Covering a molecule with small reduced density matrices: 5 electrons in 5 orbitals of the radical C#C[S] with its C2–S bond stretched to 3.35 Å

The radical C₂HS (SMILES C#C[S], with its heavy atoms numbered from the left), with its C2–S bond stretched from 1.63 to 3.35 Å. It lies along z. Bond lengths in Å: C1–C2 1.22. We keep 5 electrons in 5 localized ROHF/6-31G* orbitals of the doublet, and freeze the other 24. Filled in the mean field: 1 = σ(C2–S), 2 = πx(C1–C2). Half filled: 3 = py(S). Empty: 4 = πx*(C1–C2), 5 = σ*(C2–S).

H = Σ h_pq E_pq + ½ Σ (pq|rs)(E_pq E_rs − δ_qr E_ps), where E_pq = a_p†a_q + b_p†b_q, and a and b annihilate up and down electrons. Our bounds are for this finite model, defined by these rounded integrals, with h_pq = h_qp, (pq|rs) = (qp|rs) = (rs|pq) and all others zero. All energies are in millihartree.
h11 = −1651, h22 = −1574, h33 = −1305, h44 = −1260, h55 = −1511, h15 = −214, h24 = 172
(11|11) = 403, (11|22) = 296, (11|33) = 266, (11|44) = 322, (11|55) = 371, (22|22) = 483, (22|33) = 131, (22|44) = 484, (22|55) = 253, (33|33) = 494, (33|44) = 135, (33|55) = 334, (44|44) = 513, (44|55) = 274, (55|55) = 384
(12|12) = 17, (13|13) = 9, (14|14) = 30, (15|15) = 165, (24|24) = 136, (25|25) = 9, (35|35) = 17, (45|45) = 18
(11|15) = 87, (11|24) = −88, (22|15) = 124, (22|24) = 2, (33|15) = −116, (33|24) = −20, (44|15) = 142, (44|24) = −5, (55|15) = 14, (55|24) = −66
(12|14) = −21, (12|25) = 12, (12|45) = −16, (13|35) = −12, (14|25) = −14, (14|45) = 23, (15|24) = −51, (25|45) = −11

We want to raise a lower bound on the energy E of the lowest doublet by treating small clusters of orbitals exactly. Which clusters should they be, and how much does it matter that they agree where they overlap? The variational 2-RDM (two-electron reduced density matrix) lower bound, or bootstrap, is a semidefinite program. Its unknowns are the one- and two-body moments (expectation values), and it minimizes ⟨H⟩ under conditions that the true state meets. The moments that it finds, the minimizer, need not be those of any state. They can be taken real, and averaged over spin rotations and the changes of orbitals' signs that leave H unchanged. For an open shell, averaging over rotations makes the program smaller but the bound weaker. We start with the sum rules ⟨N⟩ = 5, ⟨E_pq N⟩ = 5⟨E_pq⟩ and ⟨S²⟩ = ¾, and with ⟨O†O⟩ ≥ 0 for every O that removes two electrons (the P condition), adds two (Q) or moves one (G). At each step we try several further conditions, and keep the cheapest that gains at least three quarters as much as the best.

For orbital 1, say, α1 = a1†a1, β1 = b1†b1, α1′ = 1 − α1, n1 = E11, m1 = 2 − n1, S1 is its spin, and z1, s1 and d1 project on zero, single and double occupation. A configuration lists the number of electrons in each orbital. The upper bound comes from a trial state, here the lowest doublet eigenvector, at −5065.426. Its main configurations, with their weights rounded down, are 22100 61.5%, 02102 19.5%, 12101 13.8%, 20120 1.9%, 11111 1.6%, 00122 0.69%. Numbers are computed in floating point unless they are called proved. Proved bounds are rounded outwards. Unproved energies and gains can be off by 1 in their last digit, as we round them so that they add up. Working uses the printed numbers, an expectation value given without working uses the unrounded moments, and a 0 may be a small number rounded.

Step 1. P, Q and G give −5074.627, which leaves a gap of 9.201. We show a few of the moments, rounded, in units of 10⁻⁴. We mostly pick ones that differ a lot from the trial state's, or that a test below depends on.
moment | meaning | trial state | minimizer
d4 | πx*(C1–C2) doubly occupied | 314 | 399
n4 | electrons in πx*(C1–C2) | 813 | 892
m2n4 | holes in πx(C1–C2) times electrons in πx*(C1–C2) | 1437 | 1763
S1·S3 | spin correlation of σ(C2–S) and py(S) | −1025 | −644
S2·S3 | spin correlation of πx(C1–C2) and py(S) | −19 | 272
S4·S5 | spin correlation of πx*(C1–C2) and σ*(C2–S) | −102 | −223
E51E42 | electrons from σ(C2–S) to σ*(C2–S) and from πx(C1–C2) to πx*(C1–C2) | 566 | 1427
Against the trial state, the minimizer changes the terms of H that move no electrons by +9.18. Among the others, it saves most on moving two electrons from σ(C2–S) and πx(C1–C2) to πx*(C1–C2) and σ*(C2–S) (−9.60), then a pair from σ(C2–S) to σ*(C2–S) (−9.59).

Erdahl's T1 condition is ⟨O†O + OO†⟩ ≥ 0 for any sum O of products of three annihilators. The three-body terms cancel. T2 is like T1, but for products of a creator followed by two annihilators. The negative eigenvalues of the whole T1 matrix, over spin orbitals, add up to −3594 in those units, with most weight on products of the orbitals 124 (35%), 135 (17%), 234 (12%) and 155 (9%). Those of T2 add up to −13875, led by 1†15 (14%), 1†13 (12%), 5†24 (8%) and 5†15 (6%).

To find the numbered tests, we scan thousands of simple inequalities at the minimizer, and pick a few that it breaks, favouring short ones with a large estimated gain.

(1) The spin of σ*(C2–S) can couple to πx*(C1–C2) only while that holds one electron, and S4·S5 is −¾ in a singlet and ¼ in a triplet. So S4·S5 ≥ −¾ s4.
⟨¾ s4 + S4·S5⟩ = ¾(94) + (−223) = −152.5, which is impossible. The trial state gives 37.

(2) X = α2′ + β2′ − α4 takes integer values, so X(X − 1) ≥ 0.
⟨½X(X − 1)⟩ = ⟨α4 + α2′β2′ − α2′α4 − β2′α4⟩ = 446 + 366 − 445 − 437 = −70, which is impossible. The trial state gives 0.9.

We can ask that a few orbitals have a positive reduced density matrix, with only the electron numbers and spins that the other orbitals can complete. Its higher moments are new unknowns, shared with any other condition on those orbitals.
A condition's cost is its number of Lagrange multipliers: one for an equation or inequality, and r(r + 1)/2 for each spin block with r rows, which makes 1000 for P, Q and G. Its least eigenvalue is that of its matrix at the current minimizer, in the moments' units, with a row for each distinct product of operators. Its gain is the rise in the bound when we add it and solve again. A density matrix has a row for each allowed state. Higher moments are chosen to make the least eigenvalue as large as possible, even where kept conditions share them.
We rank the small sets of orbitals by an estimate of their gain, and try the leading ones and a few others.
condition | cost | least eigenvalue | gain
density matrix of {2,4} | 15 | −19 | 1.446
density matrix of {4,5} | 15 | −25 | 0.677
density matrix of {1,3,5} | 103 | −38 | 3.526
density matrix of {2,4,5} | 103 | −11 | 2.592
density matrix of {3,4,5} | 103 | −9.3 | 0.941
We keep the density matrix of {1,3,5}, and the gap falls to 5.675.

T2′ extends T2 by letting each of its two squares add its own single annihilators, on any of the same orbitals, to O. Braces limit O to some orbitals. Doublet or quartet limits O to that spin. Three-positivity is ⟨O†O⟩ ≥ 0 for every O with terms of degree one and three, with the three-body moments as new unknowns.
How much of that density matrix was needed? Each of these follows from it, and is tried in its place.
condition | cost | least eigenvalue | gain | part of its gain
T1 on {1,3,5} | 37 | −329 | 2.992 | 85%
quartet T2 on {1,3,5} | 45 | −313 | 0.446 | 13%
density matrices of {1,3}, {1,5} and {3,5} | 45 | −46 | 1.427 | 40%
T2′ on {1,3,5} | 606 | −570 | 2.642 | 75%
T1 on {1,3,5} plus T2′ on {1,3,5} | 643 | – | 3.140 | 89%
three-positivity on {1,3,5} | 1094 | −413 | 3.268 | 93%

Step 2.
moment | meaning | trial state | minimizer
d4 | πx*(C1–C2) doubly occupied | 314 | 421
S2·S3 | spin correlation of πx(C1–C2) and py(S) | −19 | 203
S3·S4 | spin correlation of py(S) and πx*(C1–C2) | −66 | 135
S4·S5 | spin correlation of πx*(C1–C2) and σ*(C2–S) | −102 | −144
E51E42 | electrons from σ(C2–S) to σ*(C2–S) and from πx(C1–C2) to πx*(C1–C2) | 566 | 1393

(3) This tests the amplitude for moving two electrons from πx(C1–C2) and πx*(C1–C2) to σ*(C2–S) with the T2 operators u = b4†a4a5 and v = b5†a2a4, writing (u,v) for ⟨u†v + vu†⟩.
(u,u) = ⟨α4β4′α5 + α4′β4α5′⟩ = ⟨β4 − α4β4 + α4α5 − β4α5⟩ = 446 − 421 + 157 − 254 = −72, which is already impossible
(v,v) = ⟨α2α4β5′ + α2′α4′β5⟩ = ⟨α4 − α2′α4 + α2′β5 − α4β5⟩ = 446 − 440 + 195 − 254 = −53, which is already impossible
(u,v) = ⟨a5†b5†b4a2⟩ = 19
For O = 2u − v, (O,O) = 4(−72) + (−53) − 4(19) = −417, which is impossible. The trial state gives 100.

(4) W = 3 S4·S5 − 2 S1·S4 vanishes unless πx*(C1–C2) has an unpaired electron. If only orbital 5 has one too, W ≥ −9/4, and if only 1 has, W ≥ −½. If both have, W is ¼ in the quartet and −¼ ± ½√19 in the doublets. So, rounding down, W ≥ −(5/2) s4.
⟨(5/2) s4 + 3 S4·S5 − 2 S1·S4⟩ = (5/2)(50) + 3(−144) − 2(41) = −389, which is impossible. The trial state gives 223.

An independent density matrix keeps its higher moments to itself, which matters only if it has two or more orbitals in common with another.
condition | cost | least eigenvalue | gain if independent | gain
density matrix of {2,4} | 15 | −1.3 | – | 0.015
density matrix of {1,2,5} | 103 | −8.4 | 0.453 | 0.477
density matrix of {1,4,5} | 103 | −8.4 | 1.281 | 1.338
density matrix of {2,4,5} | 103 | −5.3 | – | 0.924
density matrix of {3,4,5} | 103 | −15 | 0.332 | 0.332
We keep the density matrix of {1,4,5}, and the gap falls to 4.337.

Step 3.
moment | meaning | trial state | minimizer
z2 | πx(C1–C2) empty | 313 | 440
S1·S2 | spin correlation of σ(C2–S) and πx(C1–C2) | −115 | −155
S2·S3 | spin correlation of πx(C1–C2) and py(S) | −19 | 48
S3·S4 | spin correlation of py(S) and πx*(C1–C2) | −66 | 123
E51E42 | electrons from σ(C2–S) to σ*(C2–S) and from πx(C1–C2) to πx*(C1–C2) | 566 | 1235

The negative eigenvalues of T1 add up to −1473, led by 124 (28%), 234 (23%), 245 (23%) and 145 (6%). Those of T2 add up to −6294, led by 2†12 (10%), 2†25 (9%), 2†24 (7%) and 4†24 (7%).

(5) The spin of πx(C1–C2) can't pair fully with σ(C2–S) and πx*(C1–C2) at once. They have spin j ≤ 1, and its product with a spin ½ is at least −(j + 1)/2. So S2·(S1 + S4) ≥ −s2.
⟨s2 + S1·S2 + S2·S4⟩ = 51 + (−155) + (−7) = −111, which is impossible. The trial state gives 92.

condition | cost | least eigenvalue | gain if independent | gain
density matrix of {1,2,3} | 103 | −5.8 | 0.230 | 0.232
density matrix of {1,2,4} | 103 | −5.1 | 0.674 | 0.789
density matrix of {1,2,5} | 103 | −5.5 | 0.358 | 0.359
density matrix of {2,3,4} | 103 | −21 | – | 0.197
density matrix of {2,4,5} | 103 | −0.94 | 0.234 | 0.330
We keep the density matrix of {1,2,4}, and the gap falls to 3.548.

In one more step we solve with 3 conditions, but the one that we would keep narrows the gap by only 3%. We stop without it.

These three additions cost 309. Leaving out each addition in turn would lose 1.881, 0.768 and 0.789. For comparison, P, Q and G would leave 3.343 with the density matrices of all triples at a cost of 1030, or 0.723 with all of T1 at a cost of 875, or 0.132 with all of T2′ at a cost of 10455.

For the member of the multiplet with Sz = S, which S₊ annihilates, instead of the average over rotations, P, Q and G alone would cost 2795 and leave an energy gap of 5.383.

For the conditions that we kept, the Lagrange multipliers write H as a constant plus terms with nonnegative expectation values (a sum-of-squares certificate, too long to print). Rounding them and the trial state, checking in exact arithmetic and rounding the result outwards proves −5068.974 ≤ E ≤ −5065.425.
Evaluating the certificate in the trial state shows where the remaining gap is, rounded so as to add up: 0.260 in P, 0.547 in Q, 1.854 in G, 0.232 in the density matrix of {1,3,5}, 0.236 in the density matrix of {1,4,5} and 0.419 in the density matrix of {1,2,4}.